Onsager's lower bound for the flerovium atom

The flerovium atom has 114 electrons and a fixed nucleus, with H = Σᵢ(−½∇ᵢ² − 114/rᵢ) + W (continuum, nonrelativistic, atomic units), where W sums 1/rᵢⱼ over 6441 pairs. Bound its lowest energy E by replacing W with a one-electron potential.

Bounds are rounded outwards (lower ones down, upper ones up). Gaps and percentages come from the printed numbers.

The Hartree–Fock determinant [Rn] 5f¹⁴ 6d¹⁰ 7s² 7p² ³P gives E ≤ −42691. Its repulsion, 15757, is a spherical Hartree energy of 16369 less X = 612 for exchange and self-interaction. Dropping W leaves hydrogenic shells with 2, 8, 18, 32, 50 and 4 electrons, so E ≥ −114²(2/2 + 8/8 + 18/18 + 32/32 + 50/50 + 4/72) = −65702.

Smear each electron into a unit cloud ∝ exp(−|x − xᵢ|²/s²). By Newton's theorem two clouds repel by at most 1/rᵢⱼ, and the 114 clouds minus any screening charge σ have positive Coulomb energy, a square that we drop. If σ is a sum of Gaussians with charges q and radii a,

W ≥ Σᵢu(rᵢ) − D,  u(r) = Σq erf(r/√(a² + s²))/r − 1/(√(2π)s),  D = ΣΣqq′/√(π(a² + a′²)).

The electrons are now independent, so E is at least the sum of the 114 lowest levels of −½∇² − 114/r + u, less D. One Gaussian, with q = 82.6, a = 0.19 and s = 0.049, makes u = 82.6 erf(r/√0.038501)/r − 1/(0.049√(2π)) and D = 82.6²/(0.19√(2π)) ≤ 14325.73. Sturm counts bound the levels from below, per electron: 1s² −6032.10, 2s² −1170.51, 2p⁶ −1166.90, 3s² −313.82, 3p⁶ −307.07, 3d¹⁰ −292.85, 4s² −94.76, 4p⁶ −88.47, 4d¹⁰ −74.85, 4f¹⁴ −51.22, 5s² −49.26, 5p⁶ −46.63, 5d¹⁰ −41.43, 5f¹⁴ −33.89, 6s² −32.68, 6p⁶ −31.40, 6d¹⁰ −28.87, 5g⁴ −27.97, so E ≥ −30912.50 − 14325.73 ≥ −45239.

Mean radii run from 0.013 to 3.7, so let each electron take, at each r, the allowed s that makes u largest. Each row refits the parameters (the first four rows start from the later ones), and its gap is measured from −42691.

Gaussians in σ | total charge | allowed widths | E ≥ | gap | gap/X | seconds
1 | 82.6 | 0.049 | −45239 | 2548 | 4.16 | 0.8
6 | 112.57 | 0.039 | −44111 | 1420 | 2.32 | 1
6 | 112.42 | 0.022, 0.087 | −43579 | 888 | 1.45 | 1
6 | 112.8 | 0.017, 0.046, 0.15 | −43432 | 741 | 1.21 | 1
1 | 81.3 | all | −44788 | 2097 | 3.43 | 0.6
2 | 101.5 | all | −43527 | 836 | 1.37 | 0.8
3 | 107.9 | all | −43327 | 636 | 1.04 | 2
4 | 110.2 | all | −43299 | 608 | 0.993 | 3
5 | 112.9 | all | −43290 | 599 | 0.979 | 4
6 | 113.2 | all | −43289 | 598 | 0.977 | 4

Of the first row's gap, more Gaussians alone remove 44%, free widths alone 18%, and both 77%.

With the single width 0.039, (q, a) = (0.67, 0.035), (3.8, 0.046), (13.6, 0.075), (33.6, 0.18), (38.5, 0.48), (22.4, 1.3) gives D ≤ 15563.71 and, per electron, the lower bounds 1s² −5929.91, 2s² −1100.82, 2p⁶ −1088.49, 3s² −300.37, 3p⁶ −288.97, 3d¹⁰ −263.23, 4s² −90.95, 4p⁶ −84.59, 4d¹⁰ −71.26, 4f¹⁴ −50.92, 5s² −29.69, 5p⁶ −26.80, 5d¹⁰ −21.16, 5f¹⁴ −13.69, 6s² −13.30, 6p⁶ −12.32, 6d¹⁰ −10.72, 7s² −10.53, 7p² −10.43, so E ≥ −28547.26 − 15563.71 ≥ −44111.

The last row's (q, a) = (1.5, 0.012), (5.2, 0.033), (12.5, 0.078), (32.5, 0.18), (40.6, 0.49), (20.9, 1.3) gives D ≤ 16339.10 (the unrounded sum of self-energies near 74.8, 327, 799, 2341, 1342, 134 and cross terms near 251, 268, 305, 140, 27.2, 866, 1042, 485, 94.3, 2337, 1154, 226, 2852, 584, 689). At a few radii, with one term for each Gaussian and the smeared electron's self-energy last, adding the terms as rounded:

r | best s | u(r) | screened charge 114 − ru
0.01 | 0.0094 | 97 + 166 + 179 + 203 + 93 + 18 − 42 = 714 | 106.9
0.03 | 0.015 | 49 + 131 + 169 + 201 + 93 + 18 − 27 = 634 | 95.0
0.1 | 0.033 | 15.0 + 51.9 + 113.1 + 182.1 + 92.0 + 18.1 − 12.1 = 460.1 | 68.0
0.3 | 0.081 | 5.0 + 17.3 + 41.7 + 104.9 + 82.2 + 17.8 − 4.9 = 264.0 | 34.8
1 | 0.29 | 1.50 + 5.20 + 12.50 + 32.50 + 40.07 + 14.87 − 1.38 = 105.26 | 8.7
3 | 1.1 | 0.50 + 1.73 + 4.17 + 10.83 + 13.53 + 6.88 − 0.36 = 37.28 | 2.2
10 | 4.1 | 0.150 + 0.520 + 1.249 + 3.248 + 4.058 + 2.088 − 0.097 = 11.216 | 1.8

Its lowest levels, beside those of the bare nucleus:

subshell | electrons | −114²/2n² | level ≥ | running sum
1s | 2 | −6498 | −5797.59 | −11595.18
2s | 2 | −1625 | −1056.98 | −13709.14
2p | 6 | −1625 | −1031.86 | −19900.30
3s | 2 | −722 | −288.92 | −20478.14
3p | 6 | −722 | −275.60 | −22131.74
3d | 10 | −722 | −250.14 | −24633.14
4s | 2 | −406 | −83.68 | −24800.50
4p | 6 | −406 | −76.96 | −25262.26
4d | 10 | −406 | −64.12 | −25903.46
4f | 14 | −406 | −45.89 | −26545.92
5s | 2 | −260 | −21.54 | −26589.00
5p | 6 | −260 | −18.51 | −26700.06
5d | 10 | −260 | −12.92 | −26829.26
5f | 14 | −260 | −5.62 | −26907.94
6s | 2 | −181 | −4.11 | −26916.16
6p | 6 | −181 | −3.03 | −26934.34
6d | 10 | −181 | −1.28 | −26947.14
7s | 2 | −133 | −0.61 | −26948.36
7p | 2 | −133 | −0.41 | −26949.18

So E ≥ −26949.18 − 16339.10 ≥ −43289, and the gap of 598 is 1.4% of the upper bound's size and 3.8% of the repulsion. Deleting each Gaussian in turn, without refitting, costs 71, 448, 1400, 4239, 2169 and 172.

Evaluating each step in the determinant splits the gap (uncertified):

source | first row | last row
smearing | 904 | 258
square: clouds about their spherical mean | 553 | 334
square: that mean minus σ | 903 | 3
the rest: orbital relaxation, mesh and rounding | 188 | 3

The hole energy, u minus the potential of σ, stands in for exchange. Per electron:

orbital | ⟨r⟩ | s there | exchange | hole energy | ratio
1s | 0.013 | 0.010 | −40.4 | −62.0 | 1.5
2s | 0.055 | 0.022 | −17.2 | −29.8 | 1.7
2p | 0.046 | 0.020 | −17.2 | −33.1 | 1.9
3s | 0.13 | 0.040 | −9.19 | −16.6 | 1.8
3p | 0.13 | 0.040 | −9.07 | −17.5 | 1.9
3d | 0.11 | 0.035 | −8.97 | −18.5 | 2.1
4s | 0.28 | 0.075 | −5.08 | −9.30 | 1.8
4p | 0.27 | 0.073 | −4.93 | −9.51 | 1.9
4d | 0.26 | 0.070 | −4.69 | −9.70 | 2.1
4f | 0.24 | 0.065 | −4.34 | −9.90 | 2.3
5s | 0.54 | 0.14 | −2.73 | −5.03 | 1.8
5p | 0.55 | 0.15 | −2.57 | −4.97 | 1.9
5d | 0.58 | 0.15 | −2.27 | −4.75 | 2.1
5f | 0.65 | 0.17 | −1.74 | −4.21 | 2.4
6s | 1.1 | 0.32 | −1.11 | −2.23 | 2.0
6p | 1.2 | 0.36 | −0.977 | −2.05 | 2.1
6d | 1.5 | 0.47 | −0.682 | −1.63 | 2.4
7s | 3.0 | 1.1 | −0.241 | −0.630 | 2.6
7p | 3.7 | 1.4 | −0.200 | −0.474 | 2.4

Summed over the determinant's electrons, hole energies overshoot exchange by 43, 121, 161, 164, 78, 18 and 1.3 in shells n = 1, 2, 3, 4, 5, 6 and 7. The Thomas–Fermi energy −0.768745 × 114^(7/3) = −48443 is provably too low, and with Scott's term 114²/2 it becomes −41945, which is provably too high. The gap is 2471 times the 7p orbital's binding energy, 0.242, far too coarse for ionization energies.